Bounds on the spin states of a dimer of e_g ions with three electrons

The cluster has four orbitals and three electrons, with model parameters in eV:
- ions A and B: orbitals z² and x²−y² at ε = 0, with x²−y² raised by 0.5; U = 3, J = 0.7
Each atom has Σ εᵢnᵢ + U Σ nᵢ↑nᵢ↓, plus Kanamori's (U − 5J/2)nᵢnⱼ − 2J Sᵢ·Sⱼ + J(c†ᵢ↑c†ᵢ↓cⱼ↓cⱼ↑ + h.c.) for each pair of its orbitals. The hopping −t Σσ (c†ᵢσ cⱼσ + h.c.) has t = 0.6 for A(z²)–B(z²).

E(S) is this finite model's lowest energy with total spin S, measured from 1.4 eV, the rounded minimum without hopping. Which spin is lowest, and how much of the Hilbert space does a proof need?

Bounds are rounded outwards (lower ones down, upper ones up, after a tiny safety margin that can shift even round values). Unless stated otherwise, differences and percentages come from the printed numbers, and those marked ≤ are rounded up.

Write n(s) for an atom with n electrons and spin s. The atomic multiplets used below are
- A and B: 0(0) at 0; 1(1/2) at 0 and 0.5; 2(1) at 1.4; 2(0) at 2.640, 2.8 and 4.360; 3(1/2) at 6

Sort the states of spin S into classes by the multiplet on each atom, merging classes that differ by a symmetry of the bond pattern. If a state's parts have lengths xₖ, then ⟨H⟩ ≥ Σ fₖxₖ² − 2Σ τₖₗxₖxₗ, where fₖ is class k's atomic energy and τₖₗ, for l < k, is the norm of the hopping between two classes. So this comparison matrix's lowest eigenvalue bounds E(S) from below. H also conserves the parity of the electron count in each of {A(z²), B(z²)}, A(x²−y²) and B(x²−y²), so each parity sector can have its own matrix, and E(S) is at least the least of their bounds. Numerically a lowest state lies in (even, even, odd) for S = 1/2 and (odd, odd, odd) for S = 3/2. There the matrix has five classes for S = 1/2 and one class for S = 3/2. Hopping within a class lowers f by the amount shown.

class | A B | f | τ to earlier rows, S = 1/2 | τ to earlier rows, S = 3/2 | x² at the bound, S = 1/2 | true weight
1 | 2(1) 1(1/2) | 0 | – | no such state | 0.863 | 0.863
2 | 2(1) 1(1/2) | 0.5 | no such state | 0.600 within | – | –
3 | 2(0) 1(1/2) | 1.4 | – | no such state | 0.012 | 0.012
4 | 2(0) 1(1/2) | 1.74 | 0.653 to 1, 0.377 to 3 | no such state | 0.095 | 0.095
5 | 2(0) 1(1/2) | 3.46 | 0.336 to 1, 0.194 to 3 | no such state | 0.008 | 0.008
6 | 3(1/2) 0(0) | 4.6 | 0.735 to 1, 0.424 to 3 | no such state | 0.022 | 0.022

With their entries unrounded, the matrices' lowest eigenvalues are at least −0.3648 and −0.1001. Next, keep all states below a cut in f. Alone they give an upper bound. Keeping their coupling to the rest, whose own block is replaced by floors from its comparison matrix, gives a lower bound. For S = 1/2 the cuts keep 4 and 14 of 20 states. The last row is a verified diagonalization, and the others took 0.05 s in all.

method | E(1/2) | E(3/2)
classes by charge alone | ≥ −0.401 | ≥ −0.101
classes by multiplet | ≥ −0.365 | ≥ −0.101
classes by multiplet and parity | ≥ −0.365 | ≥ −0.101
cut at 1 eV | [−0.365, 0.001] | [−0.101, −0.099]
cut at 3 eV | [−0.365, −0.227] | [−0.101, −0.099]
all states | [−0.3648, −0.3647] | [−0.1001, −0.0999]

For S = 1/2 the multiplet bound in the sector shown is tight to 10⁻⁶ eV before rounding. The ground state is a doublet, and the quartet is 264.6 to 264.9 meV higher. Given its upper bound, the rows down to classes by charge alone already exclude the other spin shown.

With every hopping scaled, the bound by multiplet and parity and a numerical eigenvector give these brackets.

factor | E(1/2) | E(3/2) | width/|E(1/2)|
0.25 | [−0.02460, −0.02459] | [−0.00001, 0.00001] | ≤0.05%
0.5 | [−0.09685, −0.09684] | [−0.00001, 0.00001] | ≤0.02%
1.5 | [−0.75141, −0.75140] | [−0.40001, −0.39999] | ≤0.01%
2 | [−1.20955, −1.20954] | [−0.70001, −0.69999] | ≤0.01%